Is there a complete gap above band 1 of an oblique lattice with plane group p2?

An atom in the infinite continuum has H = −∇² + V with

V = 2 cos x + 1.5 cos(2x − y).

The coordinates are the phases bᵢ·r of the cell's reciprocal basis, so ∇² = ∂x² + 0.5∂x∂y + 2∂y², with energies in units of ħ²b₁²/2m. Reciprocal vectors G = (h, j) have integer entries, and |G|² = h² + 0.5hj + 2j². Bound Δ = min E₂(k) − max E₁(k), over the whole Brillouin zone of the primitive cell. Γ is the point k = 0.

Bounds are rounded outwards (lower ones down, upper ones up), and squared distances are rounded up. Percentages and bounds on Δ come from the printed numbers, unless marked “before rounding” or “by slope”.

Term by term, V ≥ v = −(2×1 + 1.5×1) = −3.5. Treated as separate oscillators (uncertified), the wells give Δ ≈ 1.2.

well at (in units of π) | per primitive cell | V | curvatures κ | quanta √(2κ) | lowest level
(1, 1) | 1 | −3.50 | 0.657, 8.84 | 1.15, 4.20 | −0.83

Symmetry and time reversal leave 1/2 of the zone, a polygon with corners (4/31, −16/31), (−4/31, 16/31), (19/31, −14/31), (12/31, 14/31) and (12/31, −17/31), where |k|² ≤ 20/31. Plane waves up to a cutoff give upper bounds. On the rest H(k) ≥ d(G) = (|G| − |k|max)² − 3.5. If every d exceeds 0.2, subtracting Σ V|G⟩⟨G|V/(d − 0.2) over them (Schur) gives a lower matrix, whose levels below 0.2 are lower bounds at every k. Where a coarse search puts the edges, the two matrices give:

G² up to | waves | least d | E₁ at (1/2, −1/2) | E₂ at (0, 1/2)
5 | 13 | (√7 − 0.803)² − 3.5 ≈ −0.1 | ≤ −1.014, no lower bound | ≤ −0.465, no lower bound
10 | 27 | (√12.5 − 0.803)² − 3.5 ≈ 4.0 | [−1.127, −1.077] | [−0.564, −0.548]
20.5 | 51 | (√22.5 − 0.803)² − 3.5 ≈ 12.0 | [−1.10300, −1.10241] | [−0.55514, −0.55465]
41 | 97 | (√45 − 0.803)² − 3.5 ≈ 31.4 | [−1.102848, −1.102840] | [−0.554974, −0.554973]

With 97 waves, the symmetry points and corners show that Δ ≤ −0.554 + 1.103 = 0.549:

k | levels for V = 0 | E₁ | E₂
Γ | 0, 1 (×2) | [−1.336, −1.335] | [0.088, 0.089]
(1/2, 0) | 1/4 (×2) | [−1.332, −1.331] | [0.053, 0.054]
(0, 1/2) | 1/2 (×2) | [−1.104, −1.103] | [−0.555, −0.554]
(1/2, −1/2) | 5/8 (×2) | [−1.103, −1.102] | [−0.547, −0.546]
(4/31, −16/31) | 16/31 (×2) | [−1.105, −1.104] | [−0.553, −0.552]
(19/31, −14/31) | 20/31 (×3) | [−1.112, −1.111] | [−0.533, −0.532]

In between, use that H(k) − |k|² is affine in k. Cut the domain into six cells and freeze the lowest state of each centre. Its energy is at least E₁ and convex in k, so the corners prove E₁ ≤ −0.890:

corners | top Ritz value there
(0, 0), (−4/31, 16/31), (12/31, 14/31) | −1.204, −0.950, −0.951
(4/31, −16/31), (0, 0), (8/31, −1/31) | −0.890, −1.310, −1.292
(4/31, −16/31), (19/31, −14/31), (8/31, −1/31) | −0.925, −1.006, −1.231
(4/31, −16/31), (19/31, −14/31), (12/31, −17/31) | −1.040, −1.032, −1.100
(8/31, −1/31), (0, 0), (12/31, 14/31) | −1.317, −1.264, −0.922
(8/31, −1/31), (19/31, −14/31), (12/31, 14/31) | −1.303, −0.933, −0.924

For E₂, cut the domain afresh, and in each cell add to the lower matrix a large multiple of the projector on the centre's lowest state. That has rank one, so the least eigenvalue μ is still at most E₂. For any point c, μ − |k − c|² is concave in k, so its least value at the corners bounds the whole cell. With rounded entries this gives E₂ ≥ −1.064:

corners | μ there | c | squared distance to c | least difference
(0, 0), (−4/31, 16/31), (12/31, 14/31) | −0.012, −0.648, −0.610 | (0.09, 0.49) | 0.511, 0.047, 0.086 | −0.696
(4/31, −16/31), (0, 0), (8/31, −1/31) | −0.744, 0.087, 0.028 | (4/31, −16/31) | 0, 0.517, 0.517 | −0.744
(4/31, −16/31), (19/31, −14/31), (8/31, −1/31) | −0.691, −0.553, 0.021 | (0.24, −0.5) | 0.014, 0.153, 0.443 | −0.706
(4/31, −16/31), (19/31, −14/31), (12/31, −17/31) | −0.560, −0.566, −0.543 | (0.38, −0.48) | 0.071, 0.060, 0.010 | −0.631
(8/31, −1/31), (0, 0), (12/31, 14/31) | 0.060, 0.029, −0.668 | (12/31, 14/31) | 0.517, 0.646, 0 | −0.668
(8/31, −1/31), (19/31, −14/31), (12/31, 14/31) | 0.048, −0.651, −0.675 | (0.5, 0.01) | 0.068, 0.413, 0.378 | −1.064

Conversely, E₁ ≥ −1.1028471 at (1/2, −1/2) and E₂ ≤ −0.5549734 at (0, 1/2), so Δ ≤ 0.5478737. The slack is the distance to that, as a share of its size. Now bisect the worst cell repeatedly, each half keeping its parent's bound if that is better. Here the corner values and distances aren't rounded. For comparison, the last column uses only that √(E + 3.5) has slope at most 1 in k, with at least as many cells.

cells | max E₁ ≤ | min E₂ ≥ | Δ ≥ | slack | time | Δ ≥, by slope
3 + 3 | −0.706 | −1.292 | −0.586 | 207% | 22 ms | −5.055
6 + 6 | −0.890 | −1.059 | −0.169 | 131% | 57 ms | −2.972
24 + 24 | −1.022 | −0.607 | 0.415 | 24% | 0.3 s | −0.942
100 + 100 | −1.0966 | −0.5569 | 0.5397 | 1.5% | 1.2 s | 0.020
400 + 400 | −1.10271 | −0.55498 | 0.54773 | 0.026% | 4.8 s | 0.354
1600 + 400 | −1.1028401 | −0.5549739 | 0.5478662 | 0.0014% | 9.4 s | 0.479

So 0.5478662 ≤ Δ ≤ 0.5478737, and the gap is complete. Before rounding, the cutoff's uncertainty in the two levels behind the upper bound makes up nearly all of this interval. Discarding the cells whose bounds rule them out puts the maximum within 0.29 of (1/2, −1/2) and the minimum within 0.0054 of (0, 1/2), up to symmetry, so the gap is indirect. The oscillator estimate is about 2.2 times the gap.

The same proof at other depths gives:

V scaled by | max E₁ | min E₂ | Δ
0.25 | [0.384, 0.385] | [0.383, 0.384] | [−0.002, 0.000]
0.5 | [−0.047, −0.046] | [0.128, 0.132] | [0.174, 0.179]
0.75 | [−0.553, −0.551] | [−0.189, −0.188] | [0.362, 0.365]
1 | [−1.1028471, −1.1028401] | [−0.5549739, −0.5549734] | [0.5478662, 0.5478737]